Moment hierarchy for the spin-2 Heisenberg model on the J₁–J₂–J₃ square lattice, J = (1, 0.5, 0.8)

Spins 2 sit on the infinite J₁–J₂–J₃ square lattice. Its 2D cell has one site (A), and A(1,0) is A shifted by (1,0) cells. Each cell's six bonds form three symmetry classes:
class 1, J₁ = 1: A–A(1,0), A–A(0,1) (first neighbours, making a connected net)
class 2, J₂ = 0.5: A–A(1,1), A–A(1,−1) (second neighbours, making separate nets)
class 3, J₃ = 0.8: A–A(2,0), A–A(0,2) (third neighbours, making separate nets)
H = Σ J Sᵢ·Sⱼ counts each bond once, with ħ = 1. Bound the ground-state energy per site, e.

Bounds and proved ranges are rounded outwards (lower ends down, upper ends up). Gaps and percentages come from the printed numbers.

Let c₁, c₂, c₃ be the means of ⟨S·S⟩ over each class. Then e = 2c₁ + c₂ + 1.6 c₃. Adding angular momenta shows 4c₃ ≥ −18 on a four-arm star (A, A(2,0), A(−2,0), A(0,2), A(0,−2)), 2c₁ + c₃ ≥ −9 on a triangle (A, A(1,0), A(−1,0)) and 4c₁ + 4c₂ + 2c₃ ≥ −15 on a 5-site simplex (A, A(1,0), A(−1,0), A(0,1), A(0,−1)). Multiplying by 0.15, 0.5 and 0.25 and summing gives e ≥ −10.9500.

Any state bounds e from above. These repeat a unit along the given cell vectors, perhaps with commuting or disjoint gates on top, so that interval arithmetic can evaluate them on the infinite lattice.
optimized unit | repeated by | e ≤
seven unentangled spins | (3,−4) (1,1) | −7.3483
seven spins with 42 commuting gates exp(−iθSᶻSᶻ), one a bond, in local axes | (3,−4) (1,1) | −7.8188
two 6-site and one 2-site cluster | (3,4) (2,−2) | −7.5126
two 6-site and one 2-site cluster joined by seven 2-site gates | (3,4) (2,−2) | −7.5778

The matrix ⟨P†Q⟩ over any list of operators is positive semidefinite in every state. A ground state averaged over symmetries keeps its energy, so entries can be equated under translations and 8 point operations, and many vanish or coincide by spin symmetries and time reversal. Optimizing over the remaining entries, or moments, is a semidefinite program, whose dual certificate is verified in interval arithmetic. The list is centred on A, with 1 included, and reach is the sum of an operator's sites' distances from the centre, in bonds. For example, with A, A(1,0), A(1,1) as sites 0 to 2, the matrix's real part, summed over components, includes
P \ Q | S₀ | S₁ | S₂ | iS₀×S₁ | iS₀×S₂
S₀ | 6 | c₁ | c₂ | −c₁ | −c₂
S₁ | c₁ | 6 | c₁ | c₁ | 0
S₂ | c₂ | c₁ | 6 | 0 | c₂
iS₀×S₁ | −c₁ | c₁ | 0 | 36 − c₁ − ⟨(S₀·S₁)²⟩ | 6c₁ − Re⟨(S₀·S₁)(S₀·S₂)⟩
iS₀×S₂ | −c₂ | 0 | c₂ | 6c₁ − Re⟨(S₀·S₁)(S₀·S₂)⟩ | 36 − c₂ − ⟨(S₀·S₂)²⟩

rung | operators added (how many) | moments | e ≥ | relative gap to −7.8188 | uncertified c₁, c₂, c₃ | seconds
1 | Sᵢ to reach 1 (13) | 8 | −11.0286 | 41% | −1.43, 0.34, −5.32 | <0.1
2 | Sᵢ to reach 3 (85) | 48 | −11.0286 | 41% | −1.43, 0.34, −5.32 | <0.1
3 | Sᵢ·Sⱼ on bonds to reach 2 (42) | 118 | −11.0286 | 41% | −1.43, 0.34, −5.32 | <0.1
4 | Sᵢ×Sⱼ on bonds to reach 3 (114) | 445 | −8.2919 | 6.1% | −1.20, 0.19, −3.79 | 0.6
5 | rank-2 SᵢSⱼ on bonds to reach 2 (42) | 445 | −8.2919 | 6.1% | −1.20, 0.19, −3.79 | 0.6
6 | products of spins two steps apart to reach 2 (192) | 1313 | −8.2246 | 5.2% | −1.18, 0.18, −3.78 | 3
7 | Sᵢ to reach 5 (221); Sᵢ·Sⱼ on bonds to reach 6 (410); Sᵢ×Sⱼ on bonds to reach 4 (178); rank-2 SᵢSⱼ on bonds to reach 6 (410) | 5347 | −8.1811 | 4.6% | −1.18, 0.18, −3.75 | 120
Rank 2 is the symmetric traceless part of the tensor product, and pairs two steps apart get all three products. The levels of a four-arm star require 4c₃ ≥ −18, but rungs 1, 2 and 3 have −21.28, −21.28 and −21.28. Rung 4 has −15.16. Here and below, a list inherits the bound of any list that it contains, where that is higher than its own solve gave.

Starting from rung 6's −8.2246, each group of operators is either dropped or extended by one shell, and the extensions' gains were used to choose rung 7:
operators | e ≥ if dropped | next reach (how many) | moments | e ≥ if extended
Sᵢ | −10.2433 | 4 (145) | 1345 | −8.1957
Sᵢ·Sⱼ on bonds | −8.3967 | 3 (114) | 1581 | −8.2242
Sᵢ×Sⱼ on bonds | −8.3967 | 4 (178) | 1861 | −8.2226
rank-2 SᵢSⱼ on bonds | −8.2246 | 3 (114) | 1581 | −8.2246
products of spins two steps apart | −8.2919 | 3 (576) | 2778 | −8.2217
Dropping Sᵢ costs most, 2.0187 or 497% of that rung's gap. Of the extensions that were run, that of Sᵢ gains most, 0.0289 or 7.1% of that rung's gap. Adding Sᵢ×Sⱼ on bonds gained 2.7367 at first, but only 0.1721 of that is lost by dropping them now.

Rung 7 raises the −10.9500 worked out above to −8.1811, with a separate certificate that isn't printed. So −8.1811 ≤ e ≤ −7.8188, which is 0.4705 to 0.8328 below the unentangled state's −7.3483. Minimizing and maximizing a mean under rung 6 and e ≤ −7.8188 bounds it too.
symmetry-averaged mean | rung 7, uncertified | best trial state | proved range
c₁ | −1.180 | −0.978 | −1.898 to −0.483
c₂ | 0.182 | 0.172 | −0.262 to 0.648 (valid, but the solve stopped short)
c₃ | −3.752 | −3.772 | −4.275 to −2.849
S·S on A–A(2,1) (2 steps) | 0.899 | not run | 0.371 to 1.274
S·S on A–A(2,2) (2 steps) | 2.915 | not run | 1.471 to 3.771 (valid, but the solve stopped short)
S·S on A–A(3,2) (3 steps) | −2.253 | not run | −2.988 to −0.836 (valid, but the solve stopped short)
S·S on A–A(4,1) (3 steps) | −0.539 | not run | not run
S·S on A–A(4,3) (4 steps) | 1.435 | not run | not run

At other values of J₂, rung 6 and a state with commuting gates, its repeating unit and angles chosen afresh for each row, give these bounds, beside the rung's uncertified means:
J₂ | e ≥ | e ≤ | relative gap | c₁ | c₂ | c₃ | S·S on A–A(2,1)
−0.1 | −8.6188 | −8.0609 | 6.9% | −1.63 | 0.51 | −3.29 | 1.03
0.1 | −8.4425 | −7.9726 | 5.9% | −1.44 | 0.38 | −3.52 | 1.00
0.3 | −8.3141 | −7.8918 | 5.4% | −1.30 | 0.27 | −3.68 | 0.95
0.7 | −8.1699 | −7.7544 | 5.4% | −1.08 | 0.09 | −3.84 | 0.86
0.9 | −8.1491 | −7.7005 | 5.8% | −1.00 | 0.01 | −3.86 | 0.83
1.3 | −8.2372 | −7.6904 | 7.1% | −0.86 | −0.27 | −3.63 | 0.79